Building the Kantorovich potential of three electrons on 10 sites of a triangular lattice

A finite lattice model has three electrons, at most two per site. Along two unit vectors at 60°, the sites are A (4,0), B (5,0), C (6,0), D (1,1), E (2,1), F (3,1), G (4,1), H (0,2), J (3,2), K (4,2):

        A B C
   D E F G
  H     J K

The Coulomb pair energy 120/r is rounded to w = 120, 69, 60, 45, 40, 35, 33, 30, 28, 26, 23 at squared distances r² = 1, 3, 4, 7, 9, 12, 13, 16, 19, 21, 28. A pair on one site has w = 240. The mean occupations are ρ = A 0.4, B 0.3, C 0.15, D 0.2, E 0.35, F 0.45, G 0.4, H 0.1, J 0.35, K 0.3. A plan is a mixture of configurations (lists of occupied sites) with these means, and V is the least mean repulsion of any plan. No quantum state with these occupations has less.

The pair energies are
    A   B   C   D   E   F   G   H   J   K
A 240 120  60  45  69 120 120  35  69  60
B     240 120  33  45  69 120  28  60  69
C         240  26  33  45  69  23  45  60
D             240 120  60  40 120  45  33
E                 240 120  60  69  69  45
F                     240 120  45 120  69
G                         240  33 120 120
H                             240  40  30
J                                 240 120
K                                     240

Given any potential u on the sites, call a configuration's repulsion minus its sum of u its net energy. If c is the lowest of the 210 net energies, averaging gives V ≥ c + Σ u_i ρ_i. Start from the Hartree potential Σ_j w_ij ρ_j, rounded: u = A 322, B 284, C 197, D 202, E 277, F 353, G 355, H 154, J 312, K 272. The lowest is AEG, with c = 249 − 322 − 277 − 355 = −705, so V ≥ −705 + 887.95 = 182.95.

If every lowest configuration has at most k electrons in a set S, but ρ(S) > k, raising u on S by δ gains δ(ρ(S) − k), until a fuller configuration ties. Each step scans many sets for an S with a large gain. It lists the configurations that are lowest, then one that ties with them soonest and its present net energy.
1. S = CH has ρ = 0.25 but gets none from AEG. CFG has 1 there, at 234 − 197 − 353 − 355 = −671, so δ = 34. Now u = (322, 284, 231, 202, 277, 353, 355, 188, 312, 272), c = −705, V ≥ 191.45.
2. S = D has ρ = 0.2 but gets none from AEG, CFG. DFG has 1 there, at 220 − 202 − 353 − 355 = −690, so δ = 15. Now u = (322, 284, 231, 217, 277, 353, 355, 188, 312, 272), c = −705, V ≥ 194.45.
3. S = ABCDGHJK has ρ = 2.2 but gets 2 from AEG, CFG, DFG. ADJ has 3 there, at 159 − 322 − 217 − 312 = −692, so δ = 13. Now u = (335, 297, 244, 230, 277, 353, 368, 201, 325, 285), c = −731, V ≥ 197.05.
4. S = BGHJK has ρ = 1.45 but gets 1 from ADJ, AEG, CFG, DFG. BFK has 2 there, at 207 − 297 − 353 − 285 = −728, so δ = 3. Now u = (335, 300, 244, 230, 277, 353, 371, 204, 328, 288), c = −734, V ≥ 198.4.
5. S = GHJK has ρ = 1.15 but gets 1 from ADJ, AEG, BFK, CFG, DFG. FGH has 2 there, at 198 − 353 − 371 − 204 = −730, so δ = 4. Now u = (335, 300, 244, 230, 277, 353, 375, 208, 332, 292), c = −738, V ≥ 199.
6. S = BCDEGHJK has ρ = 2.15 but gets 2 from ADJ, AEG, BFK, CFG, DFG, FGH. BEJ has 3 there, at 174 − 300 − 277 − 332 = −735, so δ = 3. Now u = (335, 303, 247, 233, 280, 353, 378, 211, 335, 295), c = −744, V ≥ 199.45.
7. S = CDEHK has ρ = 1.1 but gets 1 from ADJ, AEG, BEJ, BFK, CFG, DFG, EGJ, FGH. CEG has 2 there, at 162 − 247 − 280 − 378 = −743, so δ = 1. Now u = (335, 303, 248, 234, 281, 353, 378, 212, 335, 296), c = −745, V ≥ 199.55.
8. S = ACEFHJK has ρ = 2.1 but gets at most 2 from ADJ, AEG, BEJ, BFK, CEG, CFG, DFG, EGJ, FGH. ACJ has 3 there, at 174 − 335 − 248 − 335 = −744, so δ = 1. Now u = (336, 303, 249, 234, 282, 354, 378, 213, 336, 297), c = −747, V ≥ 199.65.

The lowest configurations can now be mixed into ρ, and such a plan attains the bound:
probability | configuration | repulsion | sum of u
0.3 | BFK | 69 + 69 + 69 = 207 | 954
0.2 | ADJ | 45 + 69 + 45 = 159 | 906
0.1 | AEG | 69 + 120 + 60 = 249 | 996
0.1 | AEJ | 69 + 69 + 69 = 207 | 954
0.1 | CEG | 33 + 69 + 60 = 162 | 909
0.1 | FGH | 120 + 45 + 33 = 198 | 945
0.05 | CFG | 45 + 69 + 120 = 234 | 981
0.05 | EGJ | 60 + 69 + 120 = 249 | 996
Hence V = 0.3·207 + 0.2·159 + 0.1·249 + 0.1·207 + 0.1·162 + 0.1·198 + 0.05·234 + 0.05·249 = 199.65, which is 244.02 below the mean field, ½Σ_ij w_ij ρ_i ρ_j = 443.67. Relative to that 244.02, the gap was 6.8% initially, 2.1% after step 2, 0.51% after step 4, 0.082% after step 6 and 0.041% after step 7.